³²Si in Elliott's model with spin–orbit coupling and pairing: Casimir bounds

³²Si is modelled as six protons and ten neutrons in the sd shell, a finite basis of six oscillator orbitals, outside ¹⁶O. In MeV,
H = −0.05 Q·Q − 2 Σl·s − 0.2 P,
where Q = Σ √(16π/5) r²Y₂ is Elliott's quadrupole operator within the shell (oscillator length 1), Σl·s is the spin–orbit coupling, and P is isovector pairing, which has the eigenvalue 6 on one fully coherent L = S = 0 pair. Bound the ground-state energy E.

Bounds are rounded outwards (lower ones down, upper ones up). Gaps come from the printed numbers.

E is at least the sum of the terms' separate minima, which group theory bounds. Q·Q = 4C − 3L(L + 1) ≤ 4C, with the SU(3) Casimir C = λ² + μ² + λμ + 3λ + 3μ. The orbital symmetry is a Young diagram of 16 boxes, with at most four columns (for the four spin–isospin states), the first two holding at least 10. Its greatest C comes from giving its rows to orbitals (n_z, n_x, n_y) in an extreme order, with λ = Σ(n_z − n_x) and μ = Σ(n_x − n_y). For [4 4 4 2 2],
4·(2,0,0) + 4·(1,1,0) + 4·(0,2,0) + 2·(1,0,1) + 2·(0,1,1) = (14, 14, 4), so (λ, μ) = (0, 10) and C = 130.
Another order gives 4·(2,0,0) + 4·(1,1,0) + 4·(1,0,1) + 2·(0,2,0) + 2·(0,1,1) = (16, 10, 6), so (λ, μ) = (6, 4) and C = 106.
The best eight of the eleven diagrams are:
diagram | quanta | (λ, μ) | C | −0.2 C
[4 4 4 2 2] | (14, 14, 4) | (0, 10) | 130 | −26
[4 4 3 3 2] | 4·(2,0,0) + 4·(1,1,0) + 3·(1,0,1) + 3·(0,2,0) + 2·(0,1,1) = (15, 12, 5) | (3, 7) | 109 | −21.8
[4 4 4 2 1 1] | 4·(2,0,0) + 4·(1,1,0) + 4·(0,2,0) + 2·(1,0,1) + (0,1,1) + (0,0,2) = (14, 13, 5) | (1, 8) | 100 | −20
[4 4 3 3 1 1] | 4·(2,0,0) + 4·(1,1,0) + 3·(1,0,1) + 3·(0,2,0) + (0,1,1) + (0,0,2) = (15, 11, 6) | (4, 5) | 88 | −17.6
[4 4 3 2 2 1] | 4·(2,0,0) + 4·(1,1,0) + 3·(0,2,0) + 2·(1,0,1) + 2·(0,1,1) + (0,0,2) = (14, 12, 6) | (2, 6) | 76 | −15.2
[4 3 3 3 3] | 4·(2,0,0) + 3·(1,1,0) + 3·(1,0,1) + 3·(0,2,0) + 3·(0,1,1) = (14, 12, 6) | (2, 6) | 76 | −15.2
[4 3 3 3 2 1] | 4·(2,0,0) + 3·(1,1,0) + 3·(1,0,1) + 3·(0,2,0) + 2·(0,1,1) + (0,0,2) = (14, 11, 7) | (3, 4) | 58 | −11.6
[4 4 2 2 2 2] | 4·(2,0,0) + 4·(1,1,0) + 2·(1,0,1) + 2·(0,2,0) + 2·(0,1,1) + 2·(0,0,2) = (14, 10, 8) | (4, 2) | 46 | −9.2

Next, l·s is 1 in d5/2, 0 in s1/2 and −3/2 in d3/2. Filling in that order with protons and with neutrons, Σl·s ≤ [6·1] + [6·1 + 2·0 + 2·(−3/2)] = 9. The SO(5) quasi-spin Casimir gives P = (16 − v)(14 − v)/8 + [t(t + 1) − T(T + 1)]/2, when v nucleons of isospin t are unpaired. For T ≥ 2, its greatest values are 25 at (v, t, T) = (0, 0, 2), 19 at (2, 1, 2), 18 at (0, 0, 4), 16 at (2, 1, 3) and 15 at (2, 0, 3). Together, E ≥ −26 − 2·9 − 0.2·25 = −49 MeV.

The density-matrix conditions DQG (⟨O†O⟩ ≥ 0 for O quadratic in the nucleon operators) and T1, T2 (⟨O†O + OO†⟩ ≥ 0 for cubic O), averaged over isospin with ⟨T²⟩ ≥ 6, treat the terms together. The caps Q·Q ≤ 520, Σl·s ≤ 9 and P ≤ 25 can be added to them. Gaps to the best upper bound are shares of the quadrupole energy's cap, 26 MeV, and the relaxations' means are uncertified.
method | bound | gap | ⟨Q·Q⟩ | ⟨Σl·s⟩ | ⟨P⟩ | time
separate minima | ≥ −49.00 | 60% | – | – | – | –
DQG | ≥ −40.14 | 26% | 583.14 | 3.27 | 22.23 | 80 ms
DQG, caps | ≥ −39.56 | 24% | 520.00 | 4.60 | 21.78 | 80 ms
DQG, T1, T2 | ≥ −35.14 | 6.7% | 433.40 | 5.07 | 16.61 | 0.7 s
DQG, T1, T2, caps | ≥ −35.14 | 6.7% | 433.40 | 5.07 | 16.61 | 0.9 s
Hartree–Fock | ≤ −30.14 | – | 346.06 | 5.32 | 11.00 | 0.1 s
diagonalization | ≤ −33.40 | – | 400.03 | 5.27 | 14.33 | 0.9 s

The DQG optimum exceeds Q·Q's cap by 63.14. Adding one cap alone raises its bound to −39.56 for Q·Q, and the others change nothing to these digits. With T1 and T2, the caps add nothing to these digits. In the best trial state, the terms fall short of their caps by 0.05·(520 − 400.03) ≈ 6.00 MeV (Q·Q), 2·(9 − 5.27) ≈ 7.46 MeV (Σl·s) and 0.2·(25 − 14.33) ≈ 2.13 MeV (P). In all, −35.14 ≤ E ≤ −33.40 MeV, with the lower bound from the row for DQG, T1 and T2, whose own certificate isn't printed. Since no other term can pass its cap, the ground state has ⟨Q·Q⟩ ≥ (33.40 − 2·9 − 0.2·25)/0.05 ≥ 208.